The best order of 6 unequal parallel dipoles on a ring

6 classical particles move on a circle of radius 1: 2 of kind A (moment q = 1), 2 of kind B (moment q = 3), 1 of kind C (moment q = 4) and 1 of kind D (moment q = 6). A pair at chord distance r adds qq′/r³. Find the order in the ground state, and enclose its energy E₀.

Bounds, including the cost of other orders, are rounded outwards (lower ones down, upper ones up), and the closest rival's energy down and its slack up. Percentages come from the printed bounds.

Clusters first. Each pair is best off diametrically opposite, which gives AA 1 × 0.125, AB 4 × 0.375, AC 2 × 0.5, AD 2 × 0.75, BB 1 × 1.125, BC 2 × 1.5, BD 2 × 2.25, CD 1 × 3. So E₀ ≥ 15.75. The sum of a triple's three such pair energies has the minimum (certified as below) AAB 1.286 (×2), AAC 1.616 (×1), AAD 2.255 (×1), ABB 2.720 (×2), ABC 3.387 (×4), ABD 4.675 (×4), ACD 5.805 (×2), BBC 6.327 (×1), BBD 8.485 (×1), BCD 10.221 (×2). Each pair lies in 4 triples, and dividing the total by 4 gives E₀ ≥ 22.74. The 15 clusters of 4, divided by 6, give 31.11. The 6 clusters of 5, divided by 4, give 41.10.

In a fixed cyclic order a pair's angle θ stays between 0 and 2π, and with r = 2 sin(θ/2) its energy has a second derivative of at least (3/32)qq′. Under shifts δ with Σqδ = 0, the pairs' Taylor terms ½ × (3/32)qq′(δ − δ′)² add up to (27/32)Σqδ², as Σq = 18. So trial angles with net torques G (per radian) bound their whole order by E ≥ E_trial − Σ (8/27)G²/q. Take ABBCAD at 0, 50.9, 115.2, 184.1, 239.1, 299.7 degrees. For each later particle, a row gives the distance, the pair energy and the torque on that particle, each calculated from the angles.
A₁ | 0.859, 4.7257, 14.895 | 1.689, 0.623, 0.593 | 1.999, 0.501, −0.027 | 1.74, 0.1899, −0.161 | 1.005, 5.9192, −15.286
B₂ | 1.064, 7.4659, 17.818 | 1.836, 1.9405, 1.26 | 1.995, 0.3779, −0.041 | 1.65, 4.0054, −4.114
B₃ | 1.131, 8.2863, 18.119 | 1.765, 0.5455, 0.436 | 1.998, 2.2552, −0.133
C₄ | 0.923, 5.0787, 14.634 | 1.692, 4.9512, 4.677
A₅ | 1.009, 5.8399, 14.991
particle | G | slack
A₁ | −0.014 | 5.8×10⁻⁵
B₂ | −0.028 | 7.7×10⁻⁵
B₃ | −0.011 | 1.2×10⁻⁵
C₄ | 0.041 | 0.00012
A₅ | −0.123 | 0.0045
D₆ | 0.135 | 0.00090
The rows' pair energies sum to 11.9588 + 13.7897 + 11.087 + 10.0299 + 5.8399. The minimum for ABBCAD is therefore in [52.6996, 52.7053].

trial for ABBCAD | lower | upper | gap/E₀
equal spacing | −22 | 55 | 146%
equilibrium rounded to 5° | 51.82 | 52.74 | 1.7%
equilibrium rounded to 1° | 52.57 | 52.71 | 0.27%
equilibrium rounded to 0.1° | 52.6996 | 52.7053 | 0.011%
Measured from the final upper bound, the cluster bounds leave 70%, 57%, 41% and 22%.

The closest rival, ABCBAD, taken at 0, 50.9, 119.7, 188.6, 239.5, 299.7, has the torques −0.076, 0.024, 0.106, −0.143, −0.026, 0.115, so it can't go below its energy less its slack, 52.818 − 0.006 = 52.812. Certifying all 16 orders (up to rotation and reflection) at their equilibria, in interval arithmetic, took 0.03 s.
rank | order | spacings, each to the nearest degree | E, at least
1 | ABBCAD | 51, 64, 69, 55, 61, 60 | 52.7051
2 | ABCBAD | 51, 69, 69, 51, 60, 60 | 52.818
3 | ABBDAC | 50, 64, 76, 61, 55, 54 | 53.030
4 | ABCABD | 51, 69, 54, 51, 76, 60 | 53.096
5 | ABCADB | 50, 68, 55, 61, 76, 50 | 53.164
6 | ABACBD | 51, 50, 54, 69, 76, 60 | 53.193
7 | ABBACD | 51, 64, 50, 54, 81, 60 | 53.324
8 | ABDBAC | 50, 76, 76, 50, 54, 54 | 53.413
9 | AACBBD | 39, 53, 69, 64, 76, 59 | 53.573
10 | ABABCD | 50, 50, 50, 69, 81, 60 | 53.577
11 | AABCBD | 38, 49, 68, 69, 76, 59 | 53.83
12 | ABABDC | 50, 50, 50, 76, 81, 54 | 53.85
13 | AABBCD | 38, 49, 64, 69, 81, 59 | 54.03
14 | AABDBC | 38, 49, 75, 76, 69, 53 | 54.22
15 | AABBDC | 38, 49, 64, 76, 81, 53 | 54.44
16 | AABCDB | 38, 49, 68, 81, 75, 49 | 54.68
The first equilibrium's energy is at most 52.7052. So 52.7051 ≤ E₀ ≤ 52.7052, and the ground state is ABBCAD. Any inequivalent order costs at least 0.11 more, about 0.21% of E₀.